Does a stack of five dielectric layers reflect at every angle up to 60°?

An infinite stack of period 1 has thicknesses d = 0.35, 0.15, 0.1, 0.05 and 0.35 and permittivities ε = 2.5, 4, 2, 10 and 20. Let ν be the period over the vacuum wavelength, and λ = (2πν)². Light that has angle θ in vacuum obeys −(p u′)′ = λ w u, with p = 1 and w = ε − sin²θ for TE waves, or p = 1/ε and w = 1 − sin²θ/ε for TM waves. The first gap runs from ν₁ to ν₂. Is any frequency in it for both polarizations and all θ ≤ 60°?

Bounds are rounded outwards (lower ones down, upper ones up). Percentages come from the printed numbers.

As θ grows w falls, so by min–max every edge rises, and only ν₂ at 0° and ν₁ at 60° matter. At 0° the two polarizations have the same bands, so start there with TE. The edges are the two lowest antiperiodic eigenvalues λⱼ = 1/xⱼ, and by Hadamard's theorem the period's transfer matrix has (2 + tr T)/4 = Π(1 − λxⱼ). A layer with r = d/p, m = wd and φ² = λrm multiplies (u, pu′) by [[cos φ, r sin φ/φ], [−λm sin φ/φ, cos φ]]. The running product T is a power series with exact rational coefficients, shown here cut short and rounded:

through layer | r | m | T₁₁ | T₁₂ | T₂₁ | T₂₂
1 | 0.35 | 0.875 | 1 − 0.153125λ + 0.0039079λ² | 0.35 − 0.017865λ | −0.875λ + 0.044661λ² | 1 − 0.153125λ + 0.0039079λ²
2 | 0.15 | 0.6 | 1 − 0.329375λ + 0.019804λ² | 0.5 − 0.058833λ | −1.475λ + 0.18491λ² | 1 − 0.408125λ + 0.025005λ²
3 | 0.1 | 0.2 | 1 − 0.486875λ + 0.042097λ² | 0.6 − 0.10498λ | −1.675λ + 0.26620λ² | 1 − 0.518125λ + 0.041203λ²
4 | 0.05 | 0.5 | 1 − 0.583125λ + 0.061868λ² | 0.65 − 0.13859λ | −2.175λ + 0.53266λ² | 1 − 0.830625λ + 0.10144λ²
5 | 0.35 | 7 | 1 − 2.5694λ + 1.5236λ² | 1 − 1.3685λ | −9.175λ + 10.137λ² | 1 − 6.6056λ + 4.1971λ²

The full, unrounded product has
(2 + tr T)/4 ≈ 1 − 2.29375 λ + 1.430178 λ² − 0.3538275 λ³ + 0.04682408 λ⁴ − 0.003851953 λ⁵ + …

The xⱼ are the Green's operator's eigenvalues, all positive, and Newton's identities give its traces sₙ = Σ xⱼⁿ:
s₁ = Σr Σm/4 = 1×9.175/4 = 2.29375
s₂ ≈ 2.29375 s₁ − 1.430178 × 2 ≈ 2.400933
s₃ ≈ 2.29375 s₂ − 1.430178 s₁ + 0.3538275 × 3 ≈ 3.288152
s₄ ≈ 2.29375 s₃ − 1.430178 s₂ + 0.3538275 s₁ − 0.04682408 × 4 ≈ 4.732733
s₅ ≈ 2.29375 s₄ − 1.430178 s₃ + 0.3538275 s₂ − 0.04682408 s₁ + 0.003851953 × 5 ≈ 6.914437

Since x₁ ≤ s₁, ν₁ ≥ 0.105 (Lyapunov, Krein). The ratio sₙ/sₙ₋₁ bounds x₁ from below, being a weighted mean of the xⱼ. Likewise the roots of (s₃ − xs₂)(s₅ − xs₄) = (s₄ − xs₃)² are Ritz values, and bound x₁ and x₂ from below. From these s₂ to s₅, x² − 1.88584x + 0.611505 ≈ 0, so x₁ ≥ 1.4697 and x₂ ≥ 0.416. Each leaves less of s₅ for the other: x₁⁵ + x₂⁵ ≤ s₅, with x₂ ≤ x₁, gives x₁ ≤ 1.4717 and x₂ ≤ 0.565. The exact traces confirm all four. Without rounding, in terms of ν = 1/(2π√x), and ending at other traces, against a true gap of about 0.101416 (uncertified, from the roots of 2 + tr T):

last trace | ν₁ | ν₂ | share of the gap proved
1 | ≥ 0.105 | ≥ 0.148 | none
2 | [0.127, 0.156] | ≥ 0.152 | none
3 | [0.1305, 0.1360] | ≥ 0.168 | 31.6%
4 | [0.1310, 0.1321] | [0.186, 0.345] | 53.1%
5 | [0.131196, 0.131279] | [0.212, 0.247] | 79.6%
6 | [0.1312144, 0.1312195] | [0.2271, 0.2351] | 94.5%
7 | [0.1312156, 0.1312160] | [0.2314, 0.2331] | 98.8%
8 | [0.1312157, 0.1312158] | [0.23240, 0.23272] | 99.8%
9 | [0.1312157, 0.1312158] | [0.232588, 0.232649] | 99.96%

For TM at 60°:

through layer | r | m | T₁₁ | T₁₂ | T₂₁ | T₂₂
1 | 0.875 | 0.245 | 1 − 0.10719λ + 0.0019149λ² | 0.875 − 0.031263λ | −0.245λ + 0.0087536λ² | 1 − 0.10719λ + 0.0019149λ²
2 | 0.6 | 0.121875 | 1 − 0.29075λ + 0.013100λ² | 1.475 − 0.13488λ | −0.366875λ + 0.032260λ² | 1 − 0.25039λ + 0.011167λ²
3 | 0.2 | 0.0625 | 1 − 0.370375λ + 0.021529λ² | 1.675 − 0.19459λ | −0.429375λ + 0.052855λ² | 1 − 0.34883λ + 0.021360λ²
4 | 0.5 | 0.04625 | 1 − 0.596625λ + 0.053089λ² | 2.175 − 0.39030λ | −0.475625λ + 0.075128λ² | 1 − 0.43786λ + 0.034714λ²
5 | 7 | 0.336875 | 1 − 5.1051λ + 2.8227λ² | 9.175 − 8.7709λ | −0.8125λ + 0.96931λ² | 1 − 2.3496λ + 1.2021λ²

The full, unrounded product has
(2 + tr T)/4 ≈ 1 − 1.86367 λ + 1.00620 λ² − 0.215338 λ³ + 0.0246694 λ⁴ − 0.00175833 λ⁵ + …

s₁ = Σr Σm/4 = 9.175×0.8125/4 = 1.863671875
s₂ ≈ 1.86367 s₁ − 1.00620 × 2 ≈ 1.46087
s₃ ≈ 1.86367 s₂ − 1.00620 s₁ + 0.215338 × 3 ≈ 1.49337
s₄ ≈ 1.86367 s₃ − 1.00620 s₂ + 0.215338 s₁ − 0.0246694 × 4 ≈ 1.61586
s₅ ≈ 1.86367 s₄ − 1.00620 s₃ + 0.215338 s₂ − 0.0246694 s₁ + 0.00175833 × 5 ≈ 1.78620

From these s₂ to s₅, x² − 1.5055x + 0.43290 ≈ 0, so x₁ ≥ 1.1184 and x₂ ≥ 0.387. Then x₁ ≤ 1.1220 and x₂ ≤ 0.516. The exact traces confirm all four. Without rounding, in terms of ν = 1/(2π√x), and ending at other traces, against a true gap of about 0.09023:

last trace | ν₁ | ν₂ | share of the gap proved
1 | ≥ 0.116 | ≥ 0.164 | none
2 | [0.144, 0.180] | ≥ 0.172 | none
3 | [0.1488, 0.1575] | ≥ 0.183 | 28.3%
4 | [0.1499, 0.1521] | [0.197, 0.372] | 49.8%
5 | [0.15025, 0.15050] | [0.221, 0.256] | 78.1%
6 | [0.150315, 0.150332] | [0.2359, 0.2429] | 94.8%
7 | [0.1503200, 0.1503212] | [0.2397, 0.2410] | 99.1%
8 | [0.1503203, 0.1503205] | [0.24040, 0.24061] | 99.8%
9 | [0.1503203, 0.1503204] | [0.240522, 0.240557] | 99.97%

So ν₁ at 60° lies in [0.1503203, 0.1503204] for TM, and nine traces likewise put it in [0.1346, 0.1347] for TE, against [0.232588, 0.232649] for ν₂ at 0°. Hence 0.1503204 < ν < 0.232588 is in the gap throughout, which is 81% of the gap proved at 0°.